Do 5dπ and 5gδ cross in NeH¹⁰⁺?

An electron in ℝ³ has H = −½Δ − 10/r_A − 1/r_B in atomic units, with A and B fixed R apart. In ξ = (r_A+r_B)/R and η = (r_B−r_A)/R, the level 5dπ has axial angular momentum m = 1, 2 nodes in ξ and one node in η, and 5gδ has m = 2, no node in ξ and 2 nodes in η (the names are those of the united atom). Are their energies E(R) ever equal?

Bounds are rounded outwards (lower ones down, upper ones up). The column "apart by at least" and the percentage come from the printed bounds.

5dπ starts from charge 11's 5d as −121/50 − 0.09219R². 4pπ and 5dπ never cross, so at large R they end at −25/8 (n = 4 on A) and −2 (n = 5 on A), 5dπ with parabolic numbers n₁ = 2, n₂ = 1. There it is about −2 − 1/R + 3/(4R²).
5gδ starts from charge 11's 5g as −121/50 − 0.01117R². 3dδ, 4fδ and 5gδ never cross, so at large R they end at −50/9 (n = 3 on A), −25/8 (n = 4 on A) and −2 (n = 5 on A), 5gδ with parabolic numbers n₁ = 0, n₂ = 2. There it is about −2 − 1/R − 3/(2R²).
These series put 5dπ lower at small R and 5gδ lower at large R.

With E = −2p²/R², 2r_Ar_B(H−E) is the sum of X = −∂(ξ²−1)∂ + m²/(ξ²−1) + p²(ξ²−1) − 11Rξ on ξ > 1 and Y = −∂(1−η²)∂ + m²/(1−η²) + p²(1−η²) − 9Rη on |η| < 1. 5dπ pairs X's third eigenvalue α with Y's second β, and 5gδ the lowest with the third. As α + β grows with p and vanishes at the level, a level is above a trial energy exactly when its α + β > 0 there. On Laguerre and Legendre series, X and Y are diagonal plus a sum of squares. Dropping the squares beyond a cut gives exact floors under α and β, and zeroing the coefficients beyond it gives ceilings.
At R = 0.4 and p = 0.4403, 5dπ has α ≤ −6.24 and β ≤ 6.23, so α + β ≤ −0.01; 5gδ has α ≥ −20.135 and β ≥ 20.149, so α + β ≥ 0.014. So 5dπ < −2(0.4403/0.4)² < 5gδ.
At R = 0.7 and p = 0.77, 5dπ has α ≥ −6.52 and β ≥ 6.55, so α + β ≥ 0.03; 5gδ has α ≤ −20.50 and β ≤ 20.46, so α + β ≤ −0.04. So 5gδ < −2(0.77/0.7)² < 5dπ.
Hence they cross between 0.4 and 0.7. At 0.7, cuts at N Laguerre and L Legendre terms give:
N | L | 5gδ | 5dπ | apart by at least | time
4 | 4 | [−2.52, −2.42] | [−3.00, −2.39] | overlap | 10 ms
5 | 4 | [−2.52, −2.42] | [−2.67, −2.41] | overlap | 10 ms
6 | 6 | [−2.4249, −2.4248] | [−2.4134, −2.4133] | 0.0114 | 10 ms

Bisecting [0.4, 0.7], with cuts that enclose each level to 1/30 of their difference before rounding:
R | 5dπ | 5gδ | lower | N, L (each the larger of the two levels')
0.5 | [−2.4241, −2.4240] | [−2.4227, −2.4226] | 5dπ | 8, 6
0.6 | [−2.4199, −2.4198] | [−2.4237, −2.4236] | 5gδ | 7, 6
0.55 | [−2.42228, −2.42227] | [−2.42315, −2.42313] | 5gδ | 8, 6
0.52 | [−2.42344, −2.42343] | [−2.42284, −2.42282] | 5dπ | 8, 6
0.54 | [−2.42269, −2.42268] | [−2.42303, −2.42302] | 5gδ | 8, 7
0.53 | [−2.42308, −2.42306] | [−2.42293, −2.42292] | 5dπ | 8, 7
0.535 | [−2.422882, −2.422879] | [−2.422976, −2.422975] | 5gδ | 8, 7
0.532 | [−2.422997, −2.422995] | [−2.422945, −2.422944] | 5dπ | 9, 7
0.534 | [−2.422920, −2.422919] | [−2.422965, −2.422964] | 5gδ | 9, 7
0.533 | [−2.4229580, −2.4229578] | [−2.4229547, −2.4229545] | 5dπ | 11, 7
A crossing lies in [0.533, 0.534], a range of 0.19%. The product RE falls as R grows, by the virial theorem, so the energy there is between 0.534×(−2.423)/0.533 ≥ −2.4276 and 0.533×(−2.4229)/0.534 ≤ −2.4183, using long cuts for 5dπ's floor at 0.534 and its ceiling at 0.533.

There, uncertified, 5dπ has kinetic energy 2.403, ⟨ξ⟩ = 4.67 and ⟨η⟩ = −0.03 in its eigenfunctions of X and Y, and 5gδ has 2.428, 7.70 and −0.02, so the slopes differ by 0.025/0.533 ≈ 0.047.

Since RE falls, on a stretch [x, y] the difference 5dπ − 5gδ is at least (y × 5dπ's floor at y − x × 5gδ's ceiling at x)/y:
on [1.175, 1.2], (1.175×2.429 − 1.2×2.365)/1.2 ≥ 0.0133;
on [1.151, 1.175], (1.151×2.429 − 1.175×2.368)/1.175 ≥ 0.0113;
on [1.129, 1.151], (1.129×2.429 − 1.151×2.37)/1.151 ≥ 0.0125;
on [1.108, 1.129], (1.108×2.429 − 1.129×2.373)/1.129 ≥ 0.0108;
on [1.089, 1.108], (1.089×2.429 − 1.108×2.375)/1.108 ≥ 0.0123;
on [1.071, 1.089], (1.071×2.429 − 1.089×2.377)/1.089 ≥ 0.0118;
on [1.054, 1.071], (1.054×2.428 − 1.071×2.379)/1.071 ≥ 0.0104;
on [0.7, 0.7006], (0.7×2.424 − 0.7006×2.414)/0.7006 ≥ 0.00792.
With 52 more such stretches, not shown, that excludes a crossing from 0.7 to 1.2.